Onsager's bound for 65 ions in a round harmonic trap

65 classical point ions move in three dimensions: 25 of kind A (charge q = 3, stiffness s = 1), 20 of kind B (charge q = 1, stiffness s = 3) and 20 of kind C (charge q = 1, stiffness s = 8). A pair at distance r has the energy qq′/r, and the trap gives each particle qsρ²/2, where ρ is its distance from the centre. A charge 10 of the same sign is fixed at the centre. Enclose the lowest energy E₀.

Bounds are rounded outwards (lower ones down, upper ones up). Percentage gaps come from the printed bounds.

Onsager's idea is to smear each charge over a ball of radius a. By Newton's theorem that can only lower the repulsions, and it adds the self-energy 3q²/(5a). The result is a charged fluid, whose energy is convex in its density, so it can't lie below the fluid's equilibrium.

The fluid. A layer that encloses the charge y balances at ρ³ = y/s, and adds (3/2)(sy²)^(1/3) per unit charge, whose integral is 0.9(sy⁵)^(1/3). Stiffer kinds lie inside, with empty gaps between them.
kind | y | ρ | energy
C | 10 to 30 | 1.077 to 1.554 | 437.82
B | 30 to 50 | 2.154 to 2.554 | 504.88
A | 50 to 125 | 3.684 to 5 | 2201.76
The total is 3144.46.

Smearing also raises a particle's trap energy by (3/10)qsa². The two costs are least at a³ = q/s, when the ball has the fluid's density, and then total 0.9q²/a. The table uses the unrounded a.
kind | a | cost each | cost in all
A | 1.4422 | 5.61623 | 140.41
B | 0.6934 | 1.29802 | 25.96
C | 0.5 | 1.8 | 36.00
Subtracting 202.37 gives E₀ ≥ 2942.0.

The best of 300 numerical descents gives 2942.0 ≤ E₀ ≤ 2965.4. Its particles lie at these ρ:
kind | fluid | crystal | 2a | median distance to the nearest particle of any kind
A | 3.68–5.00 | 25 at 4.29–4.30 | 2.88 | 2.39
B | 2.15–2.55 | 20 at 2.30–2.33 | 1.39 | 1.28
C | 1.08–1.55 | 20 at 1.30–1.31 | 1.00 | 1.01

Overlapping balls account for under 0.1% of the gap (uncertified, from unrounded values): 1 AA pair within 2.88, the closest at 2.88 (under 0.1%) and 6 CC pairs within 1.00, the closest at 0.98 (under 0.1%). The rest is the smeared crystal's energy above the fluid's. Relative to the correlation energy, 179.1, by which the crystal undercuts the 3144.46 of the fluid, the gap is 13%. Other shapes, each at its best size, do no better:
smearing | lower bound | gap
hollow spheres | 2931.9 | 19%
Gaussian clouds | 2935.2 | 17%
balls of one radius, 0.965 | 2897.2 | 38%

By the virial theorem the trap holds a third of E₀, so in any ground state its energy is between 980.6 and 988.5.